A moment hierarchy for spins 1 on a polyhedron of 14 triangles and 6 pentagons

All 18 sites have spin s = 1. H = Σ J Sᵢ·Sⱼ over 36 bonds:
J = 1 on the path 1–2–…–18, 1–3, 1–14, 2–10, 4–6, 4–7, 4–8, 5–14, 5–15, 6–15, 7–9, 7–17, 8–10, 9–12, 10–12, 11–13, 11–14, 12–18, 13–15, 16–18
It has 3.9×10⁸ states and 6 site symmetries. Enclose its ground-state energy E₀.

Bounds are rounded outwards (lower ones down, upper ones up). Gaps and percentages come from the printed bounds.

Luttinger–Tisza. As a matrix, J + diag(μ) ⪰ 0 for μ = 2 on {1,2,3,5,6,8,9,11,13,16,17,18} and 3 on {4,7,10,12,14,15}. Then H + ½Σ μSᵢ² is a sum of squares, and E₀ ≥ −½Σ μ s(s+1) = −½(12×2×2 + 6×3×2) ≥ −42.000. With s² instead, unentangled states have ⟨H⟩ ≥ −21.000.

Or split H into solvable pieces and their symmetry images, and add up the minima. S(A) sums the spins on the sites A:
  0.5 S₄·S(3,5,6,8) ≥ −0.5×1×(4 + 1) = −2.5 [6 images]
  0.5 S₄·S(3,7,8) ≥ −0.5×1×(3 + 1) = −2 [6 images]
  0.5 S(1,2,3)² ≥ 0; likewise S(16,17,18)²
  0.25 S(4,5,6)² ≥ 0; likewise S(5,6,15)², S(7,8,9)², S(8,9,10)², S(11,12,13)² and S(11,13,14)²
Pairs in several pieces get their full J: 2×0.5 = 1 on 1–14, 4–5, 4–6, 4–7, 4–8, 5–6 (and pairs equivalent by symmetry). Subtract the squares' s(s+1) terms, 7.5×2 = 15. So E₀ ≥ −6×2.5 − 6×2 − 15 = −42.

Singlets on 1–3, 2–10, 4–6, 5–14, 7–17, 8–9, 11–13, 12–18, 15–16 give E₀ ≤ −9×2 = −18.

Matrix-product states of spin 0 keeping 10, 30, 100 and 300 multiplets (15 s) certify E₀ ≤ −26.485, −27.427, −27.726 and −27.767. From below, minimize ⟨H⟩ over moments that obey ⟨O†O⟩ ≥ 0 for O in a growing span of operators, and two commutator conditions that any ground state meets. Quadratics are Sᵢ·Sⱼ, Sᵢ×Sⱼ and the symmetric traceless tensors SᵢᵃSⱼᵇ (also with i = j). Gaps are relative to the best trial energy, −27.767:
  the identity and the 18 spins, which is Luttinger–Tisza with the best μ (30 moments, <0.1 s): E₀ ≥ −42.000, gap 51%
  + quadratics on the 36 bonds (444 moments, 0.2 s): E₀ ≥ −29.955, gap 7.9%
  + quadratics on 96 pairs within distance 2 (1685 moments, 3 s): E₀ ≥ −29.389, gap 5.8%
  + quadratics on all 153 pairs (2052 moments, 8 s): E₀ ≥ −29.220, gap 5.2%
  + ⟨[H, Sᵢ·Sⱼ×Sₖ]⟩ = 0 (2052 moments, 9 s): E₀ ≥ −29.179, gap 5.1%
  + ⟨[O†, [H, O]]⟩ ≥ 0 (2052 moments, 25 s): E₀ ≥ −28.964, gap 4.3%
So −1.6092 ≤ E₀/18 ≤ −1.5426. Entanglement gains at least −21 + 27.767 = 6.767, and the enclosure's width, 1.197, is 18% of that.

The quadratics gain 12.78 in reaching −29.220. That bound falls to −30.367 (9% of the gain lost) without Sᵢ·Sⱼ, falls to −35.107 (46% of the gain lost) without Sᵢ×Sⱼ and falls to −29.274 (under 1% of the gain lost) without the tensors.

Uncertified mean ⟨Sᵢ·Sⱼ⟩ in the last relaxation (trial state in brackets), for 51 of the 153 pairs:
  distance 1: −0.781 (−0.726) on 6 pairs like 1–2, −1.268 (−1.276) on 6 pairs like 1–14, −0.761 (−0.640) on 6 pairs like 4–5, −0.507 (−0.552) on 6 pairs like 4–6, −0.472 (−0.525) on 3 pairs like 4–7, −0.853 (−0.747) on 6 pairs like 4–8, −0.842 (−0.850) on 3 pairs like 5–6
  distance 2: 0.413 (0.415) on 6 pairs like 1–4
  distance 3: −0.801 (−0.833) on 6 pairs like 1–6
  distance 4: −0.325 (−0.369) on 3 pairs like 1–17
The pieces' gap of 51% arises as the trial state's unrounded correlations give 0.5 S₄·S(3,5,6,8) ≈ −1.61 against −2.5, 0.5 S₄·S(3,7,8) ≈ −1.27 against −2, 0.5 S(1,2,3)² ≈ 0.82 against 0 and 0.25 S(4,5,6)² ≈ 0.48 against 0.

With ⟨H⟩ at most the trial energy, quadratics and commutators certify that in any ground state ⟨Sᵢ·Sⱼ⟩, averaged over the 3 pairs like 4–7, is in [−1.225, 0.525], which leaves its sign open. Likewise S(S+1) ≤ 10.1, so the total spin is at most 2.